Lowest level of an octomino with free and hard walls

A · · ·
B C D E
F · G H

In the union of these 8 unit squares, a particle has the energy ∫|∇ψ|² + ∮αψ², so that ∂ψ/∂n + αψ = 0 on the boundary. Here α = ∞ (hard, ψ = 0) along the right of A, the bottom of C and the left of G; and α = 0 (free, or Neumann) on every other wall. Bound the lowest eigenvalue λ, in the continuum. Then bound the probabilities of some well-occupied squares.

Bounds, including those on probabilities, are rounded outwards (lower ones down, upper ones up). Gaps and the probabilities' ranges come from the printed bounds.

Along a straight run of squares, the energy per unit probability is at least the lowest level of an interval with the same length and end coefficients.

direction | runs | length | α at the ends | level ≥
along x | A | 1 | 0, ∞ | 2.467
along x | BCDE | 4 | 0, 0 | 0
along x | F | 1 | 0, 0 | 0
along x | GH | 2 | 0, ∞ | 0.616
along y | ABF | 3 | 0, 0 | 0
along y | C | 1 | 0, ∞ | 2.467
along y | DG, EH | 2 | 0, 0 | 0

No square's two runs are cheaper than B's, so slicing gives only λ ≥ 0.

From above, try a piecewise bilinear ψ with these corner values:

 0  0  ·  ·  ·
 0  0  7 15 20
 0  0  0 15 20
 0  0  0 14 20

Summed over A to H, ∫|∇ψ|² = (0 + 0 + 196 + 916 + 150 + 0 + 1264 + 184)/6 = 1355/3 and ∫ψ² = (0 + 0 + 196 + 3526 + 11100 + 0 + 2524 + 10804)/36 = 14075/18. So λ ≤ 1626/2815 ≤ 0.5777.

Hersch's method gives each shared edge its own number p, and adds p∫ψ² over that edge to the energy on one side and −p∫ψ² on the other, which changes nothing in total. Each square then separates into intervals with these Robin coefficients at their ends (α at walls), and λ is at least the lowest square's level. The table gives each interval's two coefficients and its ground state, with rounded constants and coordinates measured within the square, and adds up the exact levels, each rounded down.

square | x ends: ground state | y ends: ground state | level ≥
A | (0, ∞): cos(πx/2) | (−1.25, 0): cosh(1.41(1−y)) | 2.467 − 1.985 = 0.482
B | (0, 0.55): cos(0.680x) | (−0.55, 1.25): sin(0.101(1−y) + 0.080) | 0.462 + 0.010 = 0.472
C | (−0.55, −1.08): cosh(1.41x − 0.41) | (∞, 0): sin(πy/2) | −2.002 + 2.467 = 0.465
D | (1.08, −0.47): sin(0.292x + 0.26) | (0.45, 0): cos(0.624(1−y)) | 0.085 + 0.389 = 0.474
E | (0.47, 0): cos(0.636(1−x)) | (0.06, 0): cos(0.243(1−y)) | 0.404 + 0.058 = 0.462
F | (0, 0): 1 | (0, 0.55): cos(0.680y) | 0.462
G | (∞, −0.64): sin(1.00x) | (0, −0.45): cosh(0.725y) | 1.005 − 0.527 = 0.478
H | (0.64, 0): cos(0.724(1−x)) | (0, −0.06): cosh(0.247y) | 0.524 − 0.062 = 0.462

Hence λ ≥ 0.462, set by E, F and H. Subdividing tightens this. Each row below uses the optimal p on its grid for the lower bound, and Rayleigh–Ritz with piecewise biquadratic functions for the upper one. Graded parts grow as 1:3:5:… from both ends.

parts per side | numbers p | functions | lower | upper | gap/upper | time
1 | 8 | 41 | 0.466 | 0.526 | 11% | 7 ms
2 equal | 48 | 147 | 0.495 | 0.523 | 5.4% | 10 ms
4 graded | 224 | 551 | 0.5107 | 0.5196 | 1.7% | 30 ms
8 graded | 960 | 2127 | 0.5159 | 0.5189 | 0.58% | 90 ms
16 graded | 3968 | 8351 | 0.51776 | 0.51870 | 0.18% | 0.4 s

Add a potential ±v where the ground state has probability P. As a trial state it gives λ(±v) ≤ λ ± vP, so with λ ≤ 0.51870, Hersch's lower bounds on λ(+v) and λ(−v) confine P.

place | v | λ(+v) ≥ | λ(−v) ≥ | proved range of P | best trial state
E | 0.1 | 0.55612 | 0.47714 | 37.4% to 41.6% | 39.6%
H | 0.1 | 0.55277 | 0.48035 | 34.0% to 38.4% | 36.3%
D | 0.2 | 0.54389 | 0.48869 | 12.5% to 15.1% | 13.7%
G | 0.2 | 0.53460 | 0.49902 | 7.9% to 9.9% | 8.9%